Certifying the spin gap of a complete bipartite graph of 2 and 5 sites in the Hubbard model

The seven sites have one orbital each, and the 10 bonds are 2–3, 1–3, 1–4, 1–5, 1–6, 1–7, 2–4, 2–5, 2–6 and 2–7. The Hamiltonian is H = −t Σ hᵢⱼ + U Σ nᵢ↑nᵢ↓, where hᵢⱼ = Σσ (c†ᵢσ cⱼσ + h.c.) hops along a bond. Here t = 1 and U = 6, so energies are in units of t.

For four electrons in this finite lattice model, E(S) is the lowest energy with total spin S. Which spin lies lowest, and by how much?

Bounds are rounded outwards (lower ones down, upper ones up). Gaps and percentages come from the rounded numbers.

The one-electron levels are ±3.162 and 0 (five times), so four free electrons leave an open shell, with two in the five orbitals at 0.

S | multiplets | free electrons | E(S) ≤ (numerical eigenvector)
0 | 196 | −6.32 | −5.262
1 | 210 | −6.32 | −5.177
2 | 35 | −3.16 | −3.162

The trial states suggest Δ = E(1) − E(0) ≈ 0.085, but a positive lower bound on Δ needs a lower bound on E(1) above −5.262. We minimize ⟨H⟩ over moments for which ⟨A†B⟩ is a positive semidefinite matrix, and verify the dual solution in interval arithmetic. The sector enters as ⟨A†Z⟩ = 0 for Z = Σnᵢ − 4 and the total Sᶻ − S and S⁺, which annihilate a multiplet's top state. Operators that lead to an impossible sector are set to annihilate the state. Moments are averaged over the 240 permutations of the sites that preserve H. Rung 0 draws A and B from 1, cᵢσ, nᵢ, nᵢ↑nᵢ↓, cᵢ↑cᵢ↓ and the spins Sᵢ, and each later rung adds a family, all together with adjoints, spin-rotated images and i ↔ j.

rung | added | moments | seconds | E(0) ≥ | E(1) ≥ | Δ ≥ | Δ ≤
0 | – | 23 and 39 | 0.09 | −6.325 | −6.325 | −1.063 | 1.148
1 | nᵢ↓cᵢ↑ on the 7 sites | 30 and 53 | 0.1 | −5.705 | −5.354 | −0.092 | 0.528
2 | Sᶻᵢcⱼ↑ + S⁻ᵢcⱼ↓ on the 10 bonds | 47 and 89 | 0.2 | −5.405 | −5.297 | −0.035 | 0.228
3 | Sᶻᵢcₖ↑ + S⁻ᵢcₖ↓ on the 11 pairs i, k two bonds apart | 59 and 120 | 0.3 | −5.299 | −5.203 | 0.059 | 0.122
4 | Sᵢ×Sⱼ on the 10 bonds | 62 and 126 | 0.4 | −5.299 | −5.203 | 0.059 | 0.122
5 | nᵢcⱼ↑ on the 10 bonds | 83 and 170 | 0.6 | −5.275 | −5.193 | 0.069 | 0.098
6 | c†c and cc on all 21 pairs (the D, Q and G conditions) | 94 and 200 | 1.0 | −5.269 | −5.179 | 0.083 | 0.092
7 | S⁺ᵢcⱼ↓ on the 10 bonds | 94 and 228 | 2.8 | −5.269 | −5.178 | 0.084 | 0.092

Rung 3 is the first to prove Δ > 0, and the last bracket is 9.4% as wide as the expected gap. For the other spins, a certified diagonalization gives E(2) ≥ −3.163. So the ground state is a singlet, and these bounds put every other spin at least 0.084 higher. Here the sectors are small enough for verified Cholesky factorizations of H − E. With the numerical eigenvectors they give −5.2624 ≤ E(0) ≤ −5.2623 and −5.1780 ≤ E(1) ≤ −5.1779, so 0.0843 ≤ Δ ≤ 0.0845. The differences of each rung's two lower bounds, 0.351, 0.108, 0.096, 0.096, 0.082, 0.090 and 0.091 from rung 1 on, are only estimates. At rung 7, a rotation-invariant mixture with only ⟨S²⟩ ≥ 2 has 94 moments and gives E(1) ≥ −5.214, a loss of 0.036. Keeping Sᶻ = 1 but dropping the condition on S⁺ gives −5.178, with no loss at these digits.

Some uncertified moments at rung 7, beside the symmetry-averaged trial states', are:

moment | S = 0, optimum | S = 0, trial | S = 1, optimum | S = 1, trial
⟨Sᶻ₁⟩ | 0.000 | 0.000 | −0.008 | −0.008
⟨Sᶻ₃⟩ | 0.000 | 0.000 | 0.203 | 0.203
⟨h₁₃⟩ | 0.576 | 0.574 | 0.570 | 0.570
electrons per orbital at −3.162 | 1.827 | 1.821 | 1.815 | 1.815
electrons per orbital at 0.000 | 0.433 | 0.435 | 0.434 | 0.434
electrons per orbital at 3.162 | 0.006 | 0.006 | 0.013 | 0.013

For other values of U the first rungs give these lower bounds on Δ.

U | E(0) ≤ | E(1) ≤ | difference | rung 1 | rung 2 | rung 3 | rung 4 | rung 5 | rung 6 | rung 7
−8 | −18.543 | −12.599 | 5.944 | 5.650 | 5.690 | 5.776 | 5.776 | 5.814 | 5.942 | 5.943
−2 | −8.896 | −7.553 | 1.343 | 1.281 | 1.295 | 1.325 | 1.325 | 1.330 | 1.342 | 1.342
1 | −6.006 | −5.994 | 0.012 | −0.007 | −0.003 | 0.009 | 0.009 | 0.010 | 0.011 | 0.011
2 | −5.773 | −5.740 | 0.033 | −0.021 | −0.008 | 0.026 | 0.026 | 0.028 | 0.032 | 0.032
4 | −5.459 | −5.393 | 0.066 | −0.059 | −0.023 | 0.049 | 0.049 | 0.055 | 0.065 | 0.065
8 | −5.128 | −5.034 | 0.094 | −0.118 | −0.044 | 0.063 | 0.063 | 0.076 | 0.093 | 0.093
16 | −4.859 | −4.755 | 0.104 | −0.173 | −0.058 | 0.061 | 0.061 | 0.080 | 0.101 | 0.103